The order of the low levels of LiH₄⁵⁺ (line, R = 1.5 bohr)

Two electrons move in the continuum around fixed nuclei: H(1), Li, H(2), H(3) and H(4) lie on a line in that order, with spacing R, where R = 1.5. In atomic units Ĥ = h₁ + h₂ + 1/r₁₂, with h = −∇²/2 − 1/r_H(1) − 3/r_Li − 1/r_H(2) − 1/r_H(3) − 1/r_H(4). Energies omit the nuclear repulsion, 2·1/1.5 + 2·3/1.5 + 2·1/3 + 3/3 + 1/4.5 + 3/4.5 + 1/6 ≈ 8.056. The point group is C∞v, of whose rotations about the z axis only multiples of 45° are used to sort the states. Levels are numbered 1¹Σ⁺, 2¹Σ⁺, … in each sector. How much of their order can be proved?

Bounds are rounded outwards (lower ones down, upper ones up). Gaps come from the printed numbers.

The states of h below −1.41 are counted by the eigenvalues above 1 of its Birman–Schwinger kernel. Expanding that in 1425 Sturmians, with a bound on the rest, shows that eigenvalue number 19 is at most 0.976, so there are only 18: 8×σ + 4×π + δ. Gaussian orbitals |i⟩ approximate those, and 7×σ + 3×π + δ more allow for correlation. Bounds on their residuals prove h ≥ Σ eᵢ|i⟩⟨i| − 1.41(1 − P), where P projects on all 33. These are the main ones used below, with their radius about the centre of charge, their mean inverse distance from each kind of centre (which shows where they sit) and their e:

orbital | √⟨r²⟩ | ⟨1/r_H(1)⟩ | ⟨1/r_Li⟩ | ⟨1/r_H(2)⟩ | ⟨1/r_H(3)⟩ | ⟨1/r_H(4)⟩ | e
1σ | 1.21 | 0.67 | 2.99 | 0.68 | 0.34 | 0.22 | −6.396
2σ | 1.32 | 0.42 | 0.74 | 1.31 | 0.66 | 0.33 | −3.506
3σ | 2.40 | 1.13 | 0.80 | 0.46 | 0.42 | 0.25 | −2.971
1π | 1.76 | 0.52 | 0.86 | 0.59 | 0.34 | 0.23 | −2.738
4σ | 2.4 | 0.34 | 0.55 | 0.61 | 0.98 | 0.66 | −2.673
5σ | 2.5 | 0.45 | 0.54 | 0.61 | 0.45 | 0.46 | −2.108
2π | 2.3 | 0.38 | 0.48 | 0.56 | 0.49 | 0.32 | −2.017

Without repulsion a configuration has its bare energy, the sum of its e. A state with an electron outside P is only known to lie above −6.396 − 1.41 = −7.806, a ceiling on every bound from these orbitals. Bazley's projection restores part of the repulsion: by Cauchy–Schwarz, 1/r₁₂ is at least the operator that is (Q r₁₂ Q)⁻¹ on a set Q of configurations and 0 elsewhere, so that replacement lowers every level. Here Q holds all 1089 products, and the true Ĥ in the same space gives upper bounds (48 s). Each gap is relative to the level's distance below the one-electron ion at −6.393.

level | leading configuration (uncertified) | its bare energy | lower | upper | gap
1¹Σ⁺ | (1σ)² 96% | −6.396 − 6.396 = −12.792 | −11.218 | −11.062 | 3.3%
1³Σ⁺ | 1σ 2σ 93% | −6.396 − 3.506 = −9.902 | −9.313 | −9.304 | 0.31%
2¹Σ⁺ | 1σ 2σ 87% | −6.396 − 3.506 = −9.902 | −9.264 | −9.244 | 0.70%
2³Σ⁺ | 1σ 3σ 69% | −6.396 − 2.971 = −9.367 | −8.773 | −8.761 | 0.51%
3¹Σ⁺ | 1σ 3σ 52% | −6.396 − 2.971 = −9.367 | −8.723 | −8.703 | 0.87%
3³Σ⁺ | 1σ 4σ 70% | −6.396 − 2.673 = −9.069 | −8.611 | −8.598 | 0.59%
4¹Σ⁺ | 1σ 4σ 49% | −6.396 − 2.673 = −9.069 | −8.526 | −8.477 | 2.4%
1³Π | 1σ 1π 94% | −6.396 − 2.738 = −9.134 | −8.444 | −8.428 | 0.79%
1¹Π | 1σ 1π 88% | −6.396 − 2.738 = −9.134 | −8.385 | −8.359 | 1.3%
4³Σ⁺ | 1σ 5σ 86% | −6.396 − 2.108 = −8.504 | −8.060 | −8.035 | 1.5%
5¹Σ⁺ | 1σ 5σ 85% | −6.396 − 2.108 = −8.504 | −8.034 | −7.993 | 2.6%
2³Π | 1σ 2π 90% | −6.396 − 2.017 = −8.413 | −7.984 | −7.966 | 1.1%
2¹Π | 1σ 2π 86% | −6.396 − 2.017 = −8.413 | −7.969 | −7.945 | 1.5%

The same calculation puts every other level at −7.882 or above, so exactly 5·1 + 2·2 + 4·3 + 2·6 = 33 states lie lower, counting each level's spin and spatial degeneracy. The proved order is 1¹Σ⁺ < 1³Σ⁺ < 2¹Σ⁺ < 2³Σ⁺ < 3¹Σ⁺ < 3³Σ⁺ < 4¹Σ⁺ < 1³Π < 1¹Π < 4³Σ⁺ < 5¹Σ⁺ < {2³Π, 2¹Π}, with overlapping enclosures in braces. Repulsion puts 3³Σ⁺ below 1¹Π, although 1σ 4σ starts 0.065 above 1σ 1π.

Separate Temple–Lehmann bounds with correlated Gaussians narrow 1¹Σ⁺ to [−11.0742459, −11.0742330], 1³Σ⁺ to [−9.305375, −9.304827], 2¹Σ⁺ to [−9.2492, −9.2466], 3¹Σ⁺ to [−8.7116, −8.7061], 4¹Σ⁺ to [−8.4975, −8.4879] and 1³Π to [−8.43252, −8.43141].

Where one configuration makes up at least half of both a triplet and a singlet of the same symmetry, the best of these enclosures test Hund's rule. The means are those of the pure configuration in each spin:

configuration | levels | ⟨r₁₂⟩ | ⟨1/r₁₂⟩ | singlet − triplet | lower level
1σ 2σ | 1³Σ⁺, 2¹Σ⁺ | 1.82, 1.74 | 0.649, 0.756 | [0.055627, 0.058775] | triplet
1σ 3σ | 2³Σ⁺, 3¹Σ⁺ | 1.85, 1.79 | 0.655, 0.790 | [0.0494, 0.0669] | triplet
1σ 1π | 1³Π, 1¹Π | 1.58, 1.47 | 0.756, 0.893 | [0.04641, 0.07352] | triplet
1σ 5σ | 4³Σ⁺, 5¹Σ⁺ | 2.57, 2.56 | 0.497, 0.531 | [0.001, 0.067] | triplet
1σ 2π | 2³Π, 2¹Π | 2.56, 2.55 | 0.466, 0.484 | [−0.003, 0.039] | undecided